Stability against breakup of an exciton on a neutral donor with hole mass 3 and electron masses 10 and 1 in a plane

Four point charges move in a continuous plane, with H = Σ pᵢ²/2mᵢ + Σᵢ<ⱼ qᵢqⱼ/rᵢⱼ and ħ = 1. Particles 1 to 4 have charges +1, −1, +1, −1 and masses ∞, 10, 3, 1. E is the bottom of the spectrum. Labels such as 12 name groups of particles. Is there a bound state, and by how much?

All bounds are rounded outwards (lower ones down, upper ones up). Percentages come from the printed numbers and, except the first trial function's, are rounded down.

By the HVZ theorem the continuum starts at the lowest breakup into two fragments. A trial energy proves binding only against lower bounds on those. A fragment with no attraction counts as 0, and a pair with attraction −g/r and ν = 1/mᵢ + 1/mⱼ has −2g²/ν. Triples are bounded below by a verified local energy (Barta) or by their pairs. Upper bounds come from Gaussians or from their own breakups. Rounded outwards:
12: g = 1, ν = 0.1, energy −20
14: g = 1, ν = 1, energy −2
23: g = 1, ν = 13/30, energy [−4.61539, −4.61538]
34: g = 1, ν = 4/3, energy −1.5
123: [−20.03824, −20.00000], not shown to be below its pair 12
124: [−20.03328, −20.00000], not shown to be below its pair 12
134: [−2.16268, −2.14076], at least 7.0% below its pair 14
234: [−4.62440, −4.61538], not shown to be below its pair 23

The breakups are:
fragments | their charges | energy
12 + 34 | 0, 0 | −21.5
124 + 3 | −1, +1 | [−20.03328, −20.00000]
123 + 4 | +1, −1 | [−20.03824, −20.00000]
14 + 23 | 0, 0 | [−6.61539, −6.61538]
234 + 1 | −1, +1 | [−4.62440, −4.61538]
134 + 2 | +1, −1 | [−2.16268, −2.14076]
13 + 24 | +2, −2 | 0
The lowest is 12 + 34.

A first trial function is exp(−Σ aᵢⱼrᵢⱼ²), with a₁₂ = 160, a₁₄ = 0.011, a₂₃ = 0.056, a₃₄ = 0.87 and the rest zero. Its kinetic energy is Σaν ≈ (160 × 0.1 + 0.011 × 1 + 0.056 × 13/30 + 0.87 × 4/3) ≈ 17.20. Each ⟨1/r⟩ is √(2π/Ω), where Ω is the pair's resistance in a network of conductances aᵢⱼ: Ω₁₂ = 0.006250, Ω₁₃ = 14.96, Ω₁₄ = 15.72, Ω₂₃ = 14.96, Ω₂₄ = 15.72, Ω₃₄ = 1.137. The potential energy is −31.71 + 0.6481 − 0.6322 − 0.6481 + 0.6322 − 2.351 ≈ −34.06. The total, about −16.86, is 22% short of −21.50000.

Sums of such Gaussians, with every aᵢⱼ locally optimized as a random search adds terms, under a growing cap on their widths, give in ball arithmetic the upper bounds U. Margins are relative, and rounded down.
Gaussians | U | margin below −21.50000 | seconds
1 | −16.878 | −21.5% | 0.08
3 | −20.904 | −2.78% | 0.3
8 | −21.418 | −0.382% | 0.8
20 | −21.49499 | −0.0234% | 1.7
60 | −21.49966 | −0.00159% | 3.8
200 | −21.49985 | −6.98×10⁻⁴% | 11

The best U stays 1.5×10⁻⁴ above the fragments' upper bound, with ⟨r₂₄⟩ = 20 in the last trial state. So no binding is found, though these bounds don't exclude it. A separate splitting of H into triples gives E ≥ −21.660, so the binding energy is at most 0.160.